Zero-point isotope shift between ¹⁰B³¹P⁺ and ¹¹B³¹P⁺

The ⁴Σ⁻ state of ¹⁰B³¹P⁺, not rotating and with electron spin ignored, is modelled in cm⁻¹ on the whole line by

H = −10.7828 d²/dx² + V, V = 12440y² + 600y³ − 1000y⁴ − 600y⁵, y = 1 − e⁻ˣ < 1.

Here x = 2.2(r − 1.871) for a bond length r in Å, and the reduced mass 7.5668 u gives the kinetic coefficient K = 10.7828. V was fitted to CCSD(T)/def2-TZVPP energies from 1.61 to 2.35 Å (rms error 3 cm⁻¹ about its unrounded minimum) and made to keep a single well outside that range; the rounded numbers define H.

For ¹¹B³¹P⁺ (reduced mass 8.12231 u) V is the same and K = 10.0453. With E(K) the lowest eigenvalue, bound Δ = E(10.7828) − E(10.0453), and the rms spread of r in ¹⁰B³¹P⁺. All claims are about this model, not about experiment.

Bounds, including derived ones and any figure marked "at least", are rounded outwards (lower ones down, upper ones up). Percentages of Δ come from the printed bounds, and ⟨V⟩ is the printed upper bound less the kinetic energy.

Sturm's theorem gives V ≥ 11324(y + 0.00241)² − 0.73, a Morse curve, so at each K used below

E(K) ≥ 1.00241√(11324K) − K/4 − 0.73.

This is 346.8 for ¹⁰B³¹P⁺ and 334.8 for ¹¹B³¹P⁺. The state exp(−px − be⁻ˣ) has kinetic energy Kp/2. For ¹⁰B³¹P⁺, p = 33.34 and b = 33.8 give 179.7493 and ⟨V⟩ ≈ 183.2845, so E ≤ 363.0338, with energy variance 8.699. For ¹¹B³¹P⁺, p = 34.54 and b = 35 give 173.4823 and ⟨V⟩ ≈ 177.0244, so E ≤ 350.5067, with energy variance 8.023. From V ≥ 11300(y + 0.004)² − 2, the next levels are at least 1025.1 and 990.1. Temple's inequality subtracts 8.699/662.07 and 8.023/639.59, leaving the lower bounds 363.0206 and 350.4941.

Subtracting gives −4 ≤ Δ ≤ 29 with the Morse bound, which does not even fix the sign. But H is linear in K, so E(K) is concave, and the slope Δ/0.7375 lies between those of chords reaching a distance h further out on either side, to fictitious masses. Errors in E are then multiplied by 0.7375/h, while curvature costs more as h grows. With h = 5, the Morse formula gives E(15.7828) ≥ 419.1 and E(5.0453) ≥ 237.6, so

(419.1 − 363.0338)/5 ≤ Δ/0.7375 ≤ (350.5067 − 237.6)/5, or 8.2 ≤ Δ ≤ 16.7.

The table repeats this with three grades of bound on E, each also calculated at the fictitious masses. The last multiplies the trial state by a sextic in y (5 ms per mass), which gives [363.0300819, 363.0300826] and [350.5029612, 350.5029618] for the two real ones.

Δ from | Morse | Temple | Temple, 7 functions
subtraction | [−4, 29] | [12.513, 12.540] | [12.5271201, 12.5271214]
h = 5 | [8.2, 16.7] | [11.1, 15.0] | [11.1, 15.0]
h = 2 | [5, 19] | [11.7, 13.5] | [11.7, 13.5]
h = 0.4 | [−19, 42] | [12.16, 12.92] | [12.19, 12.89]
h = 0.1 | [−108, 129] | [12.17, 12.89] | [12.27, 12.79]
h = 0.02 | [−588, 591] | [11.8, 13.3] | [12.29, 12.77]

With the Morse bound, chords at h = 5 narrow the width from 263% of Δ to 68%. With Temple's, subtraction (0.22% of Δ) beats the best chords (5.7%, at h = 0.1). With 7 functions, subtraction (1.0×10⁻⁵% of Δ) beats the best chords (3.8%, at h = 0.02). The table's best ends give 12.5271201 ≤ Δ ≤ 12.5271214 cm⁻¹. The harmonic rule √12440·(√10.7828 − √10.0453) = 12.7468 is too high by at least 0.21; less the Morse term 0.7375/4 it is 12.5624, too high by at least 0.035.

The slope dE/dK is ⟨−d²/dx²⟩. Chords to K = 10.7828 ± 0.01, with 11 functions, put it between 16.6812 and 16.6892, so Heisenberg's inequality gives Var x ≥ 1/(4·16.6892). In the other direction, the sum rule Σₙ(Eₙ − E₀)|x₀ₙ|² = 10.7828 gives Var x ≤ 10.7828/(E₁ − E₀). From V ≥ 11350(y + 0.004)² − 3, E₂ ≥ 1685, and Lehmann's method with 10 functions proves E₁ − E₀ ≥ 709.749. Dividing by the scale 2.2 Å⁻¹, the rms spread of r in ¹⁰B³¹P⁺ lies in [5.563, 5.603] pm. A grid solution has 5.583 pm, with 1.4% of the sum rule beyond n = 1 (both uncertified). The harmonic value 5.5149 pm is too low by at least 0.048 pm.

Gaps and ratios use the printed bounds unless stated. Intermediate decimals and uncertified values are each rounded from full precision.